Closed-form bounds for a C₂₄H₁₆ hydrocarbon with five hexagons in the Hubbard model

The molecule is C₂₄H₁₆, with the SMILES C=C1C=CC2=CC3=CC=CC(C4=CC=CC=C4)=C3C3=CC=CC1=C23. Its 24 carbons, numbered in that order, have one π orbital each, and the 28 bonds are 1–2–…–17, 18–19–…–24, 2–23, 5–24, 7–18, 11–18, 12–17 and 19–24. The Hamiltonian is H = −t Σ hᵢⱼ + U Σ nᵢ↑nᵢ↓, where hᵢⱼ = Σσ (c†ᵢσ cⱼσ + h.c.) hops along a bond. Here t = 1 and U = 2, so energies are in units of t.

We bracket E₀, the lowest energy of this finite lattice model with 24 π electrons, from the bond graph and its spectrum. Working figures are rounded, while bounds come from interval arithmetic.

Bounds are rounded outwards (lower ones down, upper ones up), and working figures to the nearest. Gaps and percentages come from the printed bounds, and a percentage after “at least” is rounded down.

The graph is bipartite, with the 12 atoms 1, 3, 5, 7, 9, 11, 13, 15, 17, 19, 21 and 23 on one sublattice and 12 on the other, so by Lieb's theorem the ground state has spin 0. Its adjacency matrix A has no zero eigenvalues, and the eigenvalues are ±x, where y = x² solves y¹² − 28y¹¹ + 337y¹⁰ − … + 100 = 0. So x = 2.56493, 2.26190, 1.99313, 1.76538, 1.61614, 1.36444, 1.12774, 1 (three times), 0.60314 and 0.32660. Dropping the repulsion gives E₀ ≥ −2Σx ≥ −33.247.

At half filling the repulsion equals Σ(nᵢ − 1)². Give each atom all of its repulsion and half of each hop. Its d neighbours act as one orbital with hopping √d/2, so that star's lowest energy is 0.5 − √(0.25 + d). With one of degree 1, 14 of degree 2 and nine of degree 3, E₀ ≥ −0.6181 − 14×1.0000 − 9×1.3028 = −26.3433.

Langer and Mattis's bound splits H − 12 by spin, into two copies of Tσ + 0.5Σsᵢ(nᵢσ − ½), where Tσ is one spin's hopping and sᵢ = 2nᵢ,−σ − 1 = ±1 is conserved. With s the diagonal matrix of those signs, each is at least −½tr√(A² + 0.25 − 0.5(As + sA)). Changing sign on one sublattice reverses only the last term, so by concavity it can be dropped:
E₀ ≥ 12 − tr√(A² + 0.25) ≈ 12 − 2(2.6132 + 2.3165 + 2.0549 + 1.8348 + 1.6917 + 1.4532 + 1.2336 + 3×1.1180 + 0.7834 + 0.5972) = −23.8650, and the certified bound is E₀ ≥ −23.866.

From above, the free determinant has double occupancy 1/4 on each atom, so E₀ ≤ 12 − 2Σx ≤ −21.246. A self-consistent unrestricted determinant reaches −21.298, with |n↑ − n↓| = 0.60 (1), 0.34 (6), 0.29 (4), 0.28 (3), 0.24 (2), 0.19 (20, 22), 0.16 (5, 8), 0.14 (10, 21, 23), 0.12 (18), 0.11 (9, 19), 0.10 (7, 11, 24), 0.04 (13, 15, 17) and 0.03 (12, 14, 16) on the atoms in brackets.

The free determinant Φ can also be mixed with Σ(nᵢ↑ − ½)(nᵢ↓ − ½)Φ. Φ's bond orders pᵢⱼ = (sign A)ᵢⱼ run from 0.381 on 11–12 to 0.804 on 3–4. Before rounding, they have Σp⁴ = 4.216 over all pairs and Σp³ = 6.384 over bonds. By Wick's theorem the new state has norm² v = (24 + 2×4.216)/16 = 2.027, and lies (33.247 + 2×6.384)/(4v) = 5.675 above Φ. This two-state mixture has about −21.247 + 2.8375 − √(2.8375² + 4v), and gives E₀ ≤ −22.429.

With the two-state mixture, −23.866 ≤ E₀ ≤ −22.429, a gap of 6.4% of that state's binding energy from separate atoms. A matrix-product state of bond dimension 200 reaches −22.818, so at least 27% of that gap is on the upper side. Redoing the closed-form constructions at other U gives:

U | E₀ ≥ | ≤ free determinant | ≤ two-state mixture | gap to the best of these
0.25 | −31.793 | −31.746 | −31.769 | 0.076%
0.5 | −30.430 | −30.246 | −30.334 | 0.32%
1 | −27.958 | −27.246 | −27.583 | 1.4%
3 | −20.653 | −15.246 | −17.537 | 18%
4 | −18.094 | −9.246 | −12.771 | 42%